Exact dimer ground states of a spin-(½, ½, 5/2) chain with one dimer and a lone spin per cell

Each cell n ∈ ℤ has spins aₙ, bₙ and cₙ of lengths ½, ½ and 5/2 (ħ = 1), in that order. With Tₙ = aₙ + bₙ,

H = D + λV, D = Σₙ 0.5 Tₙ², V = Σₙ [bₙ·Tₙ₊₁ + cₙ·Tₙ₊₁ + 2 cₙ·Tₙ].

Singlets on these dimers have energy 0. Bracket the range −λ₋ ≤ λ ≤ λ₊ in which no state is lower.

Bounds are rounded outwards (lower ones down, upper ones up), but values after ≈ are rounded to the nearest. Percentages come from the printed bounds.

If C is a spin, or a sum of spins, outside a dimer of total spin T, and has length at most ℓ, then −r T²/2 ≤ C·T ≤ ℓ T²/2, with r = 1 for ℓ = ½ and ℓ + 1 otherwise, the triplet being the worst case. H ≥ 0 as long as each dimer's term in D pays for its terms in λV.

For λ > 0, the terms of V, grouped by dimer, obey (bₙ₋₁ + cₙ₋₁ + cₙ)·Tₙ + cₙ·Tₙ ≥ −(13/2 + 7/2) Tₙ²/2, so λ₊ ≥ 1/10. H is also the sum of the translates of

0.075 T₁² + 0.425 T₂² + λ[b₁·T₂ + c₁·T₂ + 0.4 c₁·T₁ + 1.6 c₂·T₂],

which on a₁…c₂ first turns negative at |λ| = 0.1071 for total spin 1, 0.1071 for 2, 0.1071 for 3 and 0.1054 for 4 (and no sooner for any other), so λ₊ ≥ 0.105.

Any state with ⟨λV⟩ < 0 wins once |λ| > ⟨D⟩/|⟨V⟩|. Trial states that gained little or nothing are left out. As a product state that repeats every two cells, couple a₁ with b₁ to a singlet, so that ⟨a₁·b₁⟩ = −3/4; couple c₁ with a₂ to total spin 2, pointing up, so that ⟨c₁·a₂⟩ = −7/4, ⟨cᶻ₁⟩ = 7/3 and ⟨aᶻ₂⟩ = −1/3; likewise c₂ with b₂, pointing up. Per cell this has ⟨D⟩ = 31/72 and ⟨V⟩ = −91/24, so λ₊ ≤ 31/273 ≈ 0.1136. The best state of a finite run, with singlets and unpolarized lone spins elsewhere, gives λ₊ ≤ 0.1092 on c₁…c₂ (total spin 4), 0.1086 on a₁…c₂ (4) and 0.1083 on c₁…c₃ (11/2). The shares printed above for a₁…c₂ are rounded, so its optimized bound below is higher. Sharing each term among its copies in a cluster, equally or optimally, gives these lower bounds on λ₊:

best cluster tried of each length | equal shares | optimized | short of 0.1083 by | time
b₁…c₂ | 0.1039 | 0.1039 | 4.1% | 0.03 s
a₁…c₂ | 0.082 | 0.1056 | 2.5% | 0.05 s
c₁…c₃ | 0.1062 | 0.1075 | 0.74% | 0.2 s
c₁…a₄ | 0.1062 | 0.1075 | 0.74% | 0.6 s
b₁…a₄ | 0.1039 | 0.1075 | 0.74% | 3 s

So 0.1075 ≤ λ₊ ≤ 0.1083. The lower bound comes from the row c₁…c₃, and the upper from the finite run c₁…c₃, by separate certificates that are not printed.

For λ < 0, the terms of −V, grouped by dimer, obey −(bₙ₋₁ + cₙ₋₁ + cₙ)·Tₙ − cₙ·Tₙ ≥ −(11/2 + 5/2) Tₙ²/2, so λ₋ ≥ 1/8.

As a product state that repeats every cell, point a₁, b₁, c₁ up. Per cell this has ⟨D⟩ = 1 and ⟨V⟩ = 8, so λ₋ ≤ 1/8 ≈ 0.1250. So λ₋ = 1/8 exactly.